Ising model on the maple-leaf lattice, with J₁, J₁′, J₁″ and J₂′

The infinite maple-leaf lattice consists of the integer points (x, y) with x + 3y not divisible by 7, with metric R² = x² + xy + y². Each site has a spin σ = ±1, and H = Σ J σᵢσⱼ, counting each pair once, with couplings labelled by symmetry class.

class | R² | example | pairs per site
1 | 1 | (1,0) to (2,0) | 1
1′ | 1 | (1,0) to (0,1) | 1
1″ | 1 | (0,1) to (1,1) | 1/2
2′ | 3 | (2,0) to (0,1) | 1

Bound the ground-state energy per site, E₀, for (J₁, J₁′, J₁″, J₂′) = (3, 1, 1, 1), (2, 1, −1, −1), (3, 1, 3, −1), (4, −1, −1, 1) and (2, −1, 1, 1).

With spatial averages C = ⟨σᵢσⱼ⟩, the energy per site is E = J₁C₁ + J₁′C₁′ + (1/2)J₁″C₁″ + J₂′C₂′. An inequality that holds in every state of a small cluster can be averaged over all the cluster's symmetry images. That makes it a linear constraint on these moments in any configuration, periodic or not. Below, a, b, c, … are the values on a cluster's sites, in order, and brackets give the classes of their pairs. Each step adds a constraint that the last optimum violates, and minimizes E again. The steps were picked from a wider search, with the final certificate known.

For (3, 1, 1, 1), E = 3C₁ + C₁′ + (1/2)C₁″ + C₂′. Term by term, E ≥ −11/2 at the moments (C₁, C₁′, C₁″, C₂′) = (−1, −1, −1, −1).
On the triangle a (1,0), b (2,0), c (0,1) [ab in class 1; ac in 1′; bc in 2′], ⟨(a+b+c)²⟩ = 3 + 2C₁ + 2C₁′ + 2C₂′ ≥ 1, as the sum is odd, so L₁ = 1 + C₁ + C₁′ + C₂′ ≥ 0. It was −2 at the last optimum; now linear programming gives E ≥ −7/2 at (−1, −1, −1, 1).
On the equilateral triangle a (1,0), b (2,0), c (1,1) [all pairs in class 1], (a+b+c)² ≥ 1 gives L₂ = 1 + 3C₁ ≥ 0. It was −2; now E ≥ −13/6 at (−1/3, −1, −1, 1/3).
On (1,0), (0,1), (1,1) [ac in 1; ab in 1′; bc in 1″], (a+b+c)² ≥ 1 gives L₃ = 1 + C₁ + C₁′ + C₁″ ≥ 0. It was −4/3, but (−1/3, 1/3, −1, −1) still reaches −13/6.
On (2,0), (0,1), (1,1) [ac in 1; bc in 1″; ab in 2′], (a+b+c)² ≥ 1 gives L₄ = 1 + C₁ + C₁″ + C₂′ ≥ 0. It was −4/3; now E ≥ −11/6 at (−1/3, −1/3, −1/3, −1/3).
The certificate is E + 11/6 = (3/4)L₁ + (7/12)L₂ + (1/4)L₃ + (1/4)L₄, in which no term is negative. From above, a search of periodic cells suggests σ = −1 only where y ≡ 0 mod 2 (12-site cell). Per cell 8 of 12, 8 of 12, 4 of 6 and 8 of 12 pairs are antiparallel, which matches the optimum, so E₀ = −11/6.
Relative to the ordering energy (a uniformly random configuration’s energy minus this one’s), 11/6, the gap went 200%, 91%, 18%, 18%, 0, and dropping one constraint reopens it to 55% (L₁), 64% (L₂), 18% (L₃) or 18% (L₄). For general couplings the multipliers are (2J₁′ − J₁″ + 2J₂′)/4 on L₁, (4J₁ − 2J₁′ − J₁″ − 2J₂′)/12 on L₂, (2J₁′ + J₁″ − 2J₂′)/4 on L₃ and (J₁″ + 2J₂′ − 2J₁′)/4 on L₄. Varying J₂′ alone, the proof holds for 1/2 ≤ J₂′ ≤ 3/2. Below 1/2 the structure is beaten by σ = −1 only where 2x − y ≡ 1, 2, 5, 6, 10, 11 mod 14 (12-site cell), with moments (−1/3, −1, 1/3, 1/3). Above 3/2 it is beaten by σ = −1 only where 2x − y ≡ 1, 3, 4, 6, 9, 12 mod 14 (12-site cell), with moments (−1/3, 1/3, 1/3, −1).

For (2, 1, −1, −1), E = 2C₁ + C₁′ − (1/2)C₁″ − C₂′. With L₁ to L₄, E ≥ −19/6 at (−1/3, −1, 1, 1).
On the sites of L₁, (a−b+c)² ≥ 1 gives L₅ = 1 − C₁ + C₁′ − C₂′ ≥ 0. It was −2/3; now E ≥ −5/2 at (−1/3, −1, 1, 1/3).
On the sites of L₄, (a−b+c)² ≥ 1 gives L₆ = 1 + C₁ − C₁″ − C₂′ ≥ 0. It was −2/3; now E ≥ −13/6 at (−1/3, −1, 1/3, 1/3).
The certificate is E + 13/6 = (1/6)L₂ + (1/2)L₃ + L₆ + (1/2)(1 + C₁′). Take σ = −1 only where 2x − y ≡ 1, 2, 5, 6, 10, 11 mod 14 (12-site cell). Per cell 8 of 12, 12 of 12, 2 of 6 and 4 of 12 pairs are antiparallel, which matches the optimum, so E₀ = −13/6.
Relative to the ordering energy, 13/6, the gap went 46%, 15%, 0, and dropping one constraint reopens it to 15% (L₆). Dropping just L₂ or L₃ costs nothing. For general couplings the multipliers are (2J₁ − J₁″ + 4J₂′)/6 on L₂, (J₁″ − 2J₂′)/2 on L₃, −J₂′ on L₆ and (2J₁′ − J₁″ + 2J₂′)/2 on (1 + C₁′). Varying J₁′ alone, the proof holds for J₁′ ≥ 1/2. Below 1/2 the structure is beaten by σ = −1 only where 2x − y ≡ 1, 4, 5, 9, 10, 13 mod 14 (12-site cell), with moments (−1/3, −1/3, −1/3, 1).

For (3, 1, 3, −1), E = 3C₁ + C₁′ + (3/2)C₁″ − C₂′. With L₁ to L₆, E ≥ −19/6 at (−1/3, 1/3, −1, 1).
On the sites of L₄, (b+c−a)² ≥ 1 gives L₇ = 1 − C₁ + C₁″ − C₂′ ≥ 0. It was −2/3; now E ≥ −17/6 at (−1/3, −1/3, −1/3, 1).
The certificate is E + 17/6 = (5/6)L₂ + L₃ + (1/2)L₇ + (1/2)(1 − C₂′). Take σ = −1 only where 2x − y ≡ 1, 4, 5, 9, 10, 13 mod 14 (12-site cell). Per cell 8 of 12, 8 of 12, 4 of 6 and 0 of 12 pairs are antiparallel, which matches the optimum, so E₀ = −17/6.
Relative to the ordering energy, 17/6, the gap went 12%, 0, and dropping one constraint reopens it to 59% (L₂), 35% (L₃) or 12% (L₇). The simpler choice of σ = −1 only where 2x − y ≡ 2, 4, 6 mod 7 (6-site cell) has moments (−1/3, 1/3, −1, 1/3), so the certificate's nonzero term is 1 − C₂′ = 2/3, and it lies (1/2)·(2/3) = 1/3 above the lower bound.

For (4, −1, −1, 1), E = 4C₁ − C₁′ − (1/2)C₁″ + C₂′. With L₁ to L₇, E ≥ −23/6 at (−1/3, 1, 1, −1).
On the sites of L₁, (b+c−a)² ≥ 1 gives L₈ = 1 − C₁ − C₁′ + C₂′ ≥ 0. It was −2/3; now E ≥ −19/6 at (−1/3, 1, 1, −1/3).
On the sites of L₃, (a−b+c)² ≥ 1 gives L₉ = 1 + C₁ − C₁′ − C₁″ ≥ 0. It was −4/3; now E ≥ −17/6 at (−1/3, 1/3, 1/3, −1).
The certificate is E + 17/6 = (5/6)L₂ + (1/2)L₄ + L₉ + (1/2)(1 + C₂′). Take σ = −1 only where 2x − y ≡ 1, 3, 4, 6, 9, 12 mod 14 (12-site cell). Per cell 8 of 12, 4 of 12, 2 of 6 and 12 of 12 pairs are antiparallel, which matches the optimum, so E₀ = −17/6.
Relative to the ordering energy, 17/6, the gap went 35%, 12%, 0, and dropping one constraint reopens it to 41% (L₂) or 12% (L₉). Dropping just L₄ costs nothing. As C₁″ = 1/3 − (1/3)L₂ + L₄ − (1 + C₂′), any configuration within ε of E₀ has 1/3 − 2ε ≤ C₁″ ≤ 1/3 + 2ε.

For (2, −1, 1, 1), E = 2C₁ − C₁′ + (1/2)C₁″ + C₂′. With L₁ to L₉, E ≥ −13/6 at (−1/3, 1, −1/3, −1/3).
The certificate is E + 13/6 = (2/3)L₂ + (1/2)L₄ + (1/2)L₈ + (1/2)(1 − C₁′). Take σ = −1 only where 2x − y ≡ 1, 2, 3, 11, 12, 13 mod 14 (12-site cell). Per cell 8 of 12, 0 of 12, 4 of 6 and 8 of 12 pairs are antiparallel, which matches the optimum, so E₀ = −13/6.
Relative to the ordering energy, 13/6, dropping one constraint reopens the gap to 15% (L₂) or 15% (L₄). Dropping just L₈ costs nothing. The simpler choice of σ = −1 only where 2x − y ≡ 2, 4, 6 mod 7 (6-site cell) has moments (−1/3, 1/3, −1, 1/3), so the certificate's nonzero terms are L₈ = 4/3 and 1 − C₁′ = 2/3, and it lies (1/2)·(4/3) + (1/2)·(2/3) = 1 above the lower bound.

The searches whose results were kept took under 0.01 s, with candidate clusters and inequalities already listed.